Quantum Max Cut on a polyhedron of 7 triangles, 3 quadrilaterals and 1 nonagon, with weights

On 12 qubits, hᵢⱼ = (1 − SWAPᵢⱼ)/2 projects on a singlet. Bound the top eigenvalue λ of Σ w hᵢⱼ over the 21 edges:
w = 3 on 1–2, 2–3, 4–5, 5–6, 10–11, 11–12
w = 2 on 1–8, 1–10, 2–8, 3–4, 3–8, 4–7, 5–7, 6–7, 6–12, 9–10, 9–11, 9–12
w = 1 on 7–8, 7–9, 8–9

Bounds are rounded outwards (lower ones down, upper ones up). Percentages come from the printed bounds, and the share of λ that the matching achieves is rounded down.

Any state's score bounds λ from below. A maximum cut, {1,3,5,7,10,12} | {2,4,6,8,9,11}, misses 1–10, 2–8, 5–7, 8–9, 9–11, and scores 36/2 as a product state. Singlets on the matching 1–8, 2–3, 4–7, 5–6, 9–12, 10–11 leave 1/4 on the other edges, and score 15 + 30/4 = 22.5.

From above, a star of d edges has Σh ≤ (d+1)/2, so the positive parts of 2⟨h⟩ − 1 form a fractional matching. Its dual, yᵢ + yⱼ ≥ w with y = 5/2 on {5}, 3/2 on {1,2,3,7,10,11,12} and 1/2 on {4,6,8,9}, gives λ ≤ (45 + 15)/2 = 30.

Squares of Hermitian operators are nonnegative, and expand by h² = h and {hᵢⱼ, hᵢₖ} = (hᵢⱼ + hᵢₖ − hⱼₖ)/2. Images are under the 6 symmetries generated by (1 3)(4 10)(5 11)(6 12)(7 9) and (1 4 12)(2 5 11)(3 6 10)(7 9 8).
  (9 − 5(h₁,₂ + h₁,₈) − 3h₁,₁₀)² = 81 − 45(h₁,₂ + h₁,₈) − 30h₁,₁₀ − 12.5h₂,₈ − 7.5(h₂,₁₀ + h₈,₁₀), weight 2, 6 images
  (6 − 4(h₁,₂ + h₂,₃) − 3h₂,₈)² = 36 − 18(h₁,₂ + h₂,₃) − 15h₂,₈ − 8h₁,₃ − 6(h₁,₈ + h₃,₈), weight 5, 3 images
  (3 − 2(h₇,₈ + h₇,₉ + h₈,₉))² = 9 − 6(h₇,₈ + h₇,₉ + h₈,₉), weight 10
The weighted sum is ≥ 0, with constant 6×2×81 + 3×5×36 + 10×9 = 1602. Dropping non-edges, each coefficient of −h should reach 60w:
  1–2, 2–3, 4–5, 5–6, 10–11, 11–12: 2×45 + 5×18 = 180
  1–8, 3–8, 4–7, 6–7, 9–10, 9–12: 2×45 + 5×6 = 120
  1–10, 3–4, 6–12: 2×2×30 = 120
  2–8, 5–7, 9–11: 2×2×12.5 + 5×15 = 125
  7–8, 7–9, 8–9: 10×6 = 60
So λ ≤ 1602/60 = 26.7.

Diagonalization certifies 25.5226 ≤ λ ≤ 25.5227. Measured from the lower end, the stars are 18% off and these squares 4.6%. At level k of a hierarchy, a semidefinite program finds the best sum of squares of degree-k polynomials in Paulis or swaps:
  Pauli level 1 (14 moments): λ ≤ 33.5291, 31% off
  swap level 1 (279 moments): λ ≤ 25.8070, 1.1% off
  Pauli level 2 (279 moments, 0.3 s): λ ≤ 25.5803, 0.23% off
  swap level 1 plus products of two edges (1347 moments, 5 s): λ ≤ 25.5227, <0.001% off

Uncertified ⟨h⟩ at swap level 1 (in brackets, the top eigenstate), for one edge of each symmetry class: 0.73 (0.74) on 1–2, 0.66 (0.70) on 1–8, 0.50 (0.43) on 1–10, 0.06 (0.01) on 2–8, 0.45 (0.40) on 7–8.

Total spin 6 scores 0. For each lower total spin S, the top eigenvalue, and its bound from swap level 1 with ⟨hS²⟩ = S(S+1)⟨h⟩ imposed:
  S = 5, irrep [11,1], dimension 12 − 1 = 11: x/2 ≈ 6.334, where x⁴ − 31x³ + 325x² − 1287x + 1416 = 0; bound 6.842
  S = 4, irrep [10,2], dimension 66 − 12 = 54: 12.299; bound 13.276
  S = 3, irrep [9,3], dimension 220 − 66 = 154: 17.747; bound 18.580
  S = 2, irrep [8,4], dimension 495 − 220 = 275: 21.236; bound 22.319
  S = 1, irrep [7,5], dimension 792 − 495 = 297: 23.755; bound 24.727
  S = 0, irrep [6,6], dimension 924 − 792 = 132: 25.523; bound 25.789
Only S = 0 has a bound reaching λ.

By the printed squares alone, the matching achieves 22.5/26.7 ≥ 84.2% of λ.